26 free fermions in a polyomino of 16 squares

· A B · · ·
· C D · · ·
· E F G H I
· J K · L ·
M N O · · ·
P · · · · ·

A to P are unit squares. Spinless fermions fill the lowest 26 levels λₙ of the continuum −∇² in their union, which has hard walls. Bound each level and the total energy. Which particle numbers close a shell?

Bounds, including those on the gaps between levels, are rounded outwards (lower ones down, upper ones up). Gaps and percentages come from the printed bounds.

With area 16, the Li–Yau bound on the sum is 2π×26²/16 ≥ 265.4. Cutting the region into rectangles, and freeing each side that isn't entirely wall, lowers every level. A rectangle's levels are π² times the sum of (half-waves/length)² along x and y:

piece | size | hard on | levels/π²
ABCD | 2×2 | left, right, top | (1/2)² + (1/4)² = 5/16; (1/2)² + (3/4)² = 13/16; 1 + (1/4)² = 17/16; 1 + (3/4)² = 25/16; (1/2)² + (5/4)² = 29/16; (3/2)² + (1/4)² = 37/16; too high: 1 + (5/4)² = 41/16
EFJK | 2×2 | left | (1/4)² + 0 = 1/16; (1/4)² + (1/2)² = 5/16; (3/4)² + 0 = 9/16; (3/4)² + (1/2)² = 13/16; (1/4)² + 1 = 17/16; (3/4)² + 1 = 25/16; (5/4)² + 0 = 25/16; (5/4)² + (1/2)² = 29/16; (1/4)² + (3/2)² = 37/16; too high: (5/4)² + 1 = 41/16
G | 1×1 | bottom, top | 0 + 1 = 1; 1 + 1 = 2; too high: 0 + 2² = 4
HI | 2×1 | right, top | (1/4)² + (1/2)² = 5/16; (3/4)² + (1/2)² = 13/16; (5/4)² + (1/2)² = 29/16; (1/4)² + (3/2)² = 37/16; too high: (3/4)² + (3/2)² = 45/16
L | 1×1 | left, right, bottom | 1 + (1/2)² = 5/4; too high: 1 + (3/2)² = 13/4
MP | 1×2 | left, bottom, top | (1/2)² + (1/2)² = 1/2; (1/2)² + 1 = 5/4; too high: (1/2)² + (3/2)² = 5/2
NO | 2×1 | right, bottom | (1/4)² + (1/2)² = 5/16; (3/4)² + (1/2)² = 13/16; (5/4)² + (1/2)² = 29/16; (1/4)² + (3/2)² = 37/16; too high: (3/4)² + (3/2)² = 45/16

Hard partitions raise every level:

piece | size | levels/π²
ABCDEFJKNO | 2×5 | (1/2)² + (1/5)² = 29/100; (1/2)² + (2/5)² = 41/100; (1/2)² + (3/5)² = 61/100; (1/2)² + (4/5)² = 89/100; 1 + (1/5)² = 26/25; 1 + (2/5)² = 29/25; (1/2)² + 1 = 5/4; 1 + (3/5)² = 34/25; 1 + (4/5)² = 41/25; (1/2)² + (6/5)² = 169/100; 1 + 1 = 2; (1/2)² + (7/5)² = 221/100; (3/2)² + (1/5)² = 229/100; (3/2)² + (2/5)² = 241/100; 1 + (6/5)² = 61/25; (3/2)² + (3/5)² = 261/100; (1/2)² + (8/5)² = 281/100; (3/2)² + (4/5)² = 289/100; 1 + (7/5)² = 74/25; too high: (3/2)² + 1 = 13/4
GHI | 3×1 | (1/3)² + 1 = 10/9; (2/3)² + 1 = 13/9; 1 + 1 = 2; (4/3)² + 1 = 25/9; too high: (5/3)² + 1 = 34/9
L | 1×1 | 1 + 1 = 2; too high: 1 + 2² = 5
MP | 1×2 | 1 + (1/2)² = 5/4; 1 + 1 = 2; too high: 1 + (3/2)² = 13/4

Crouzeix–Raviart levels μₙ on triangles of diameter at most h give 1/λₙ ≤ 1/μₙ + (0.1893h)² (Liu). This proves λ₃₁ ≥ 33.2, which lets the Lehmann–Goerisch method turn 30 piecewise polynomial Ritz functions into lower bounds. Level by level, there are four lower bounds and two upper ones:

n | ≥ cut | ≥ enclosing 6×6 box | ≥ Liu | ≥ Lehmann | ≤ Ritz | ≤ partitioned
1 | 0.61 | 0.54 | 2.65 | 2.66819 | 2.66821 | 2.87
2 | 3.08 | 1.37 | 3.95 | 3.96518 | 3.96520 | 4.05
3 | 3.08 | 1.37 | 5.65 | 5.68297 | 5.68298 | 6.03
4 | 3.08 | 2.19 | 7.96 | 8.06199 | 8.06204 | 8.79
5 | 3.08 | 2.74 | 8.30 | 8.35327 | 8.35329 | 10.27
6 | 4.93 | 2.74 | 8.99 | 9.06772 | 9.06775 | 10.97
7 | 5.55 | 3.56 | 9.51 | 9.59110 | 9.59114 | 11.45
8 | 8.01 | 3.56 | 11.38 | 11.45301 | 11.45303 | 12.34
9 | 8.01 | 4.66 | 11.82 | 11.90153 | 11.90155 | 12.34
10 | 8.01 | 4.66 | 12.48 | 12.55587 | 12.55589 | 13.43
11 | 8.01 | 4.93 | 13.47 | 13.56763 | 13.56766 | 14.26
12 | 9.86 | 5.48 | 14.94 | 15.04320 | 15.04322 | 16.19
13 | 10.48 | 5.48 | 15.28 | 15.38323 | 15.38325 | 16.68
14 | 10.48 | 6.85 | 16.48 | 16.59487 | 16.59489 | 19.74
15 | 12.33 | 6.85 | 16.99 | 17.12824 | 17.12828 | 19.74
16 | 12.33 | 7.12 | 17.68 | 17.81081 | 17.81084 | 19.74
17 | 15.42 | 7.12 | 19.60 | 19.73920 | 19.73921 | 19.74
18 | 15.42 | 7.95 | 20.79 | 20.99714 | 20.99719 | 21.82
19 | 15.42 | 7.95 | 21.54 | 21.75501 | 21.75507 | 22.61
20 | 17.88 | 8.77 | 22.50 | 22.74144 | 22.74155 | 23.79
21 | 17.88 | 9.32 | 23.22 | 23.48097 | 23.48115 | 24.09
22 | 17.88 | 9.32 | 23.67 | 23.93500 | 23.93513 | 25.76
23 | 17.88 | 10.14 | 25.09 | 25.37221 | 25.37245 | 27.42
24 | 19.73 | 10.14 | 26.65 | 26.96922 | 26.96966 | 27.74
25 | 22.82 | 10.96 | 27.31 | 27.65401 | 27.65438 | 28.53
26 | 22.82 | 10.96 | 28.14 | 28.48228 | 28.48312 | 29.22

Below, bracketing sums the cut and partitioned columns, and the finer Liu row and the last row sum theirs. The other rows are separate runs. Rows with a polynomial degree use Lehmann–Goerisch and Ritz, on meshes that are plain or graded towards the re-entrant corners. Liu's totals are compared with the last upper bound.

method | size | total ≥ | total ≤ | gap/upper | time
bracketing | 7 and 4 pieces | 294 | 450 | 35% | –
Liu, h = 0.35 | 716 edges | 370.4 | – | 12% | 90 ms
Liu, h = 0.088 | 12080 edges | 416.0 | – | 0.94% | 2.4 s
degree 2 | 205 functions | no bound, as Ritz value 30 is 34.56 | 437.7 | – | 20 ms
degree 3 | 499 functions | 414.8 | 421.2 | 1.5% | 70 ms
degree 3, graded | 1111 functions | 418.1 | 420.5 | 0.57% | 0.2 s
degree 5, graded | 4951 functions | 419.9552 | 419.9582 | 0.00071% | 0.5 s

With λ₂₇ ≥ 29.25398, the lower bounds' mean spacing is 1.02. The widest proved gaps follow three particles (at least 2.37, or 2.3 spacings), 16 particles (at least 1.92, or 1.9 spacings) and seven particles (at least 1.86, or 1.8 spacings). Even the narrowest, after four particles, is at least 0.29, so all 26 levels are simple.